The 0–0 Franck–Condon factor for ⁸⁰Se¹⁶O⁻ → ⁸⁰Se¹⁶O

In the photodetachment of ⁸⁰Se¹⁶O⁻, each electronic state has a vibrational Hamiltonian H = −B d²/dρ² + V on ρ = r/rₑ > 0, where r is the bond length and z = 1 − 1/ρ. In cm⁻¹, for the reduced mass 13.327 u, without rotation or electron spin:

⁸⁰Se¹⁶O⁻ (²Π): rₑ = 1.734 Å, B = 0.4207, V = 328400z² − 393000z³ − 156000z⁴ − 681000z⁵ + 8500000z⁶, fitted to B3LYP/def2-TZVPPD energies from 1.53 to 2.07 Å.
⁸⁰Se¹⁶O (³Σ⁻): rₑ = 1.648 Å, B = 0.4657, V = 468300z² − 514000z³ − 256000z⁴ − 450000z⁵ + 12000000z⁶, fitted to B3LYP/def2-TZVPP energies from 1.47 to 1.94 Å.

Outside those ranges each V is only made to keep a single well. These rounded numbers define the problem. Use energy bounds to enclose q, the squared overlap in r of the two exact ground states. All claims are about this model, not about experiment.

Bounds, including any figure marked "at least", are rounded outwards (lower ones down, upper ones up), with Eckart's ε − L and α rounded up, and β − L down. Percentages, ratios and ⟨V⟩ (as ε less the kinetic energy) come from the printed numbers, but ε − L for several functions does not.

If a trial state has energy ε, and L ≤ E₀ and ε < β ≤ E₁, then Eckart's inequality limits its angle α from the ground state: sin²α ≤ (ε − L)/(β − L), in radians. A better L is Temple's, ε − σ²/(β − ε), where σ² is the energy variance. Kratzer's potential D(z − η)² supplies a first L, and β, through its levels D(1 − η)²(1 − g/n²), with g = D/B and n = v + ½ + √(g + ¼).

For ⁸⁰Se¹⁶O⁻, V ≥ 243100(z − 0.00031)² − 0.09 (g = 577850) gives L = 319.3, and V ≥ 244000(z − 0.0008)² − 1 gives β = 955.9. The state ρ^881.9 exp(−880ρ) has kinetic energy 0.4207·880²/1762.8 = 184.814 and ⟨V⟩ ≈ 185.952, so ε ≤ 370.766. Then sin²α ≤ 51.5/636.6, and α ≤ 0.289. Its energy variance is 173.3, so Temple's bound is L = 370.469, which gives sin²α ≤ 0.297/585.4 and α ≤ 0.0226. On a grid, uncertified, α = 0.0059.

For ⁸⁰Se¹⁶O, V ≥ 363600z² (g = 780760) gives L = 411.2, and V ≥ 365000(z − 0.0007)² − 1 gives β = 1231.1. The state ρ^1001.83 exp(−1000ρ) has kinetic energy 0.4657·1000²/2002.66 = 232.541 and ⟨V⟩ ≈ 233.484, so ε ≤ 466.025. Then sin²α ≤ 54.9/819.9, and α ≤ 0.262. Its energy variance is 199.1, so Temple's bound is L = 465.763, which gives sin²α ≤ 0.262/765.3 and α ≤ 0.0186. On a grid, uncertified, α = 0.0051.

In r the trial states decay as exp(−507.49712r) and exp(−606.79612r), and peak at 1.7377 and 1.6510 Å. With I(n, k) = Γ(n)/kⁿ their overlap is

I(1884.73, 1114.29324)/√(I(1764.8, 1014.99424)·I(2004.66, 1213.59224)) ≈ 0.53960 ≈ cos 1.00083.

Angles between states obey the triangle inequality, so with Temple's bounds the exact states are 1.00083 ± 0.0412 apart, and 0.254 ≤ q ≤ 0.330. The table's later rows mix in neighbouring powers of ρ, equally on both sides, and θ is the angle between the two trial states.

functions | L from | ε − L of ⁸⁰Se¹⁶O⁻ | α of ⁸⁰Se¹⁶O⁻ | ε − L of ⁸⁰Se¹⁶O | α of ⁸⁰Se¹⁶O | θ | q | width/0.291486 | time
1 | Kratzer | 51.5 | 0.289 | 54.9 | 0.262 | 1.0008 | [0.00, 0.82] | 281% | –
1 | Temple | 0.297 | 0.0226 | 0.262 | 0.0186 | 1.00083 | [0.254, 0.330] | 26% | 4 ms
3 | Temple | 0.294 | 0.0225 | 0.260 | 0.0185 | 1.00116 | [0.254, 0.329] | 26% | 9 ms
5 | Temple | 0.000158 | 0.000520 | 0.000101 | 0.000364 | 1.0005102 | [0.2906, 0.2923] | 0.58% | 10 ms
7 | Temple | 2.71×10⁻⁶ | 6.81×10⁻⁵ | 1.67×10⁻⁶ | 4.68×10⁻⁵ | 1.0005035 | [0.29136, 0.29158] | 0.075% | 20 ms
9 | Temple | 7.28×10⁻⁸ | 1.12×10⁻⁵ | 3.03×10⁻⁸ | 6.30×10⁻⁶ | 1.00050309 | [0.291453, 0.291486] | 0.011% | 30 ms

Three functions gain almost nothing over one. From 1 to 9 functions the sum of Temple's two gaps shrinks 5400000-fold, but that of the angles, which go as their square roots, only 2400-fold. In the last row ⁸⁰Se¹⁶O⁻ contributes 64% of the total. Harmonic states exp(−a(r − rₑ)²/2), with a₁ = 293.844 and a₂ = 369.228 Å⁻² and centres 0.086 Å apart, would give q = [2√(a₁a₂)/(a₁ + a₂)]·exp(−0.086²a₁a₂/(a₁ + a₂)) ≈ 0.29621, too high by at least 0.0047. In the Franck–Condon approximation, at least 70.8% of the transitions leave ⁸⁰Se¹⁶O vibrationally excited. The nine functions put the zero-point energies in [370.68826, 370.68827] and [465.95321, 465.95322], so it changes by an amount in [95.26494, 95.26496] cm⁻¹.

Gaps and ratios use the printed bounds unless stated. Intermediate decimals and uncertified values are each rounded from full precision.